A two-electron ZnO quantum dot in a magnetic field

Two electrons move in a continuous plane with ħω₀ = 0.5 meV of parabolic confinement and a perpendicular field of 4 T. ZnO is modelled by one band with m* = 0.3, dielectric constant 8.5 and |g*| = 2, taking 1 hartree = 27211.4 meV and μ_B = 0.057884 meV/T as exact. Is the ground state a singlet or a triplet?

Bounds on ε, on energies and on the fields at which levels change order are rounded outwards (lower ones down, upper ones up). Percentages come from the printed bounds.

In meV, ½ħω_c = 0.057884 × 4/0.3 = 0.7717867, ħω = √(0.5² + 0.7717867²) = 0.9195949, and the effective hartree is 27211.4 × 0.3/8.5² = 112.9885. So the relative motion is p² + r²/4 + λ/r with λ = √(112.9885/0.9195949) = 11.08457. If λ/r raises its lowest level of angular momentum m by ε, the energy is 0.9195949(2 + m + ε) − 0.7717867m, less 2 × 0.057884 × 4 = 0.463072 for the triplets of odd m. Only m ≥ 0 can win.

In the free state, Bazley gives ε ≥ min(λ/⟨r⟩, 2), and first order ε ≤ λ⟨r⟩/(2m + 1). The tangent 1/r ≥ 3/2a − r²/2a³ leaves an oscillator.
m | ⟨r⟩ | Bazley | a | tangent | first order
0 | √(π/2) | 2.000 | 2.9 | 5.7334 + 1(√0.0910 − 1), so 5.035 | 13.893
1 | (3/2)√(π/2) | 2.000 | 3 | 5.5423 + 2(√0.1789 − 1), so 4.388 | 6.947
2 | (15/8)√(π/2) | 2.000 | 3.2 | 5.1959 + 3(√0.3235 − 1), so 3.902 | 5.210
3 | (35/16)√(π/2) | 2.000 | 3.4 | 4.8903 + 4(√0.4360 − 1), so 3.531 | 4.342
4 | (315/128)√(π/2) | 2.000 | 3.7 | 4.4937 + 5(√0.5623 − 1), so 3.243 | 3.799
5 | (693/256)√(π/2) | 2.000 | 3.9 | 4.2633 + 6(√0.6263 − 1), so 3.011 | 3.419
6 | (3003/1024)√(π/2) | 2.000 | 4.1 | 4.0553 + 7(√0.6783 − 1), so 2.820 | 3.134
7 | (6435/2048)√(π/2) | 2.000 | 4.3 | 3.8667 + 8(√0.7212 − 1), so 2.660 | 2.911
8 | (109395/32768)√(π/2) | 2.000 | 4.5 | 3.6949 + 9(√0.7567 − 1), so 2.523 | 2.729
9 | (230945/65536)√(π/2) | 2.000 | 4.7 | 3.53763 + 10(√0.78647 − 1), so 2.405 | 2.577

Now let f be that state times n powers of r. Rayleigh–Ritz gives upper bounds, and the inner projection λ/r ≥ λ|g⟩⟨g|r|g⟩⁻¹⟨g|, on the functions g = (free Hamiltonian − energy)f, gives lower ones.
m | at λ = 0 | simple bounds | n = 8
0 | 1.839 | [6.469, 14.616] | [7.15151, 7.15152]
1 | 1.524 | [5.559, 7.913] | [6.04040, 6.04041]
2 | 2.135 | [5.723, 6.926] | [6.07015, 6.07016]
3 | 1.820 | [5.066, 5.813] | [5.32720, 5.32721]
4 | 2.430 | [5.412, 5.924] | [5.61384, 5.61385]
5 | 2.115 | [4.884, 5.260] | [5.04477, 5.04478]
6 | 2.726 | [5.319, 5.609] | [5.45126, 5.45127]
7 | 2.411 | [4.856, 5.088] | [4.96746, 4.96747]
8 | 3.022 | [5.341, 5.532] | [5.43657, 5.43658]
9 | 2.706 | [4.918, 5.077] | [5.00009, 5.00010]
The tangent at a = 4.9 puts m = 10 above 4.971 even with the Zeeman term, and rises by about 0.057 for each further m. So the ground state is the m = 7 triplet, with the m = 8 singlet 0.46910 to 0.46912 meV higher. Of the listed m, the simple bounds would leave m = 3, 5, 7 and 9 open.

The first five m have these energies at other fields, where a higher m may lie lower.
B (T) | ħω | λ | m = 0 | m = 1 | m = 2 | m = 3 | m = 4
0 | √(0.25 + 0²) = 0.5000 | 15.03 | [4.555, 4.556] | [4.610, 4.611] | [4.763, 4.764] | [4.994, 4.995] | [5.283, 5.284]
1 | √(0.25 + 0.1929²) = 0.5359 | 14.52 | [4.794, 4.795] | [4.545, 4.546] | [4.636, 4.637] | [4.579, 4.580] | [4.815, 4.816]
2 | √(0.25 + 0.3859²) = 0.6316 | 13.38 | [5.411, 5.412] | [4.868, 4.869] | [4.922, 4.923] | [4.614, 4.615] | [4.841, 4.842]
6 | √(0.25 + 1.158²) = 1.261 | 9.466 | [9.059, 9.060] | [7.397, 7.398] | [7.441, 7.442] | [6.311, 6.312] | [6.708, 6.709]
8 | √(0.25 + 1.54357²) = 1.62253 | 8.345 | [10.959, 10.960] | [8.755, 8.756] | [8.837, 8.838] | [7.345, 7.346] | [7.877, 7.878]
12 | √(0.25 + 2.31536²) = 2.36873 | 6.907 | [14.620, 14.621] | [11.358, 11.359] | [11.560, 11.561] | [9.386, 9.387] | [10.226, 10.227]

These selected pairs of levels provably change order:
m | n | between (T) | width/upper end | time
0 and 1 | 2 | not resolved | – | –
0 and 1 | 3 | not resolved | – | –
0 and 1 | 4 | not resolved | – | –
0 and 1 | 6 | 0.17666 and 0.17699 | 0.19% | 0.30 s
0 and 1 | 8 | 0.17688 and 0.17689 | 0.0057% | 0.18 s
1 and 3 | 8 | 1.10966 and 1.10967 | 0.00090% | 0.22 s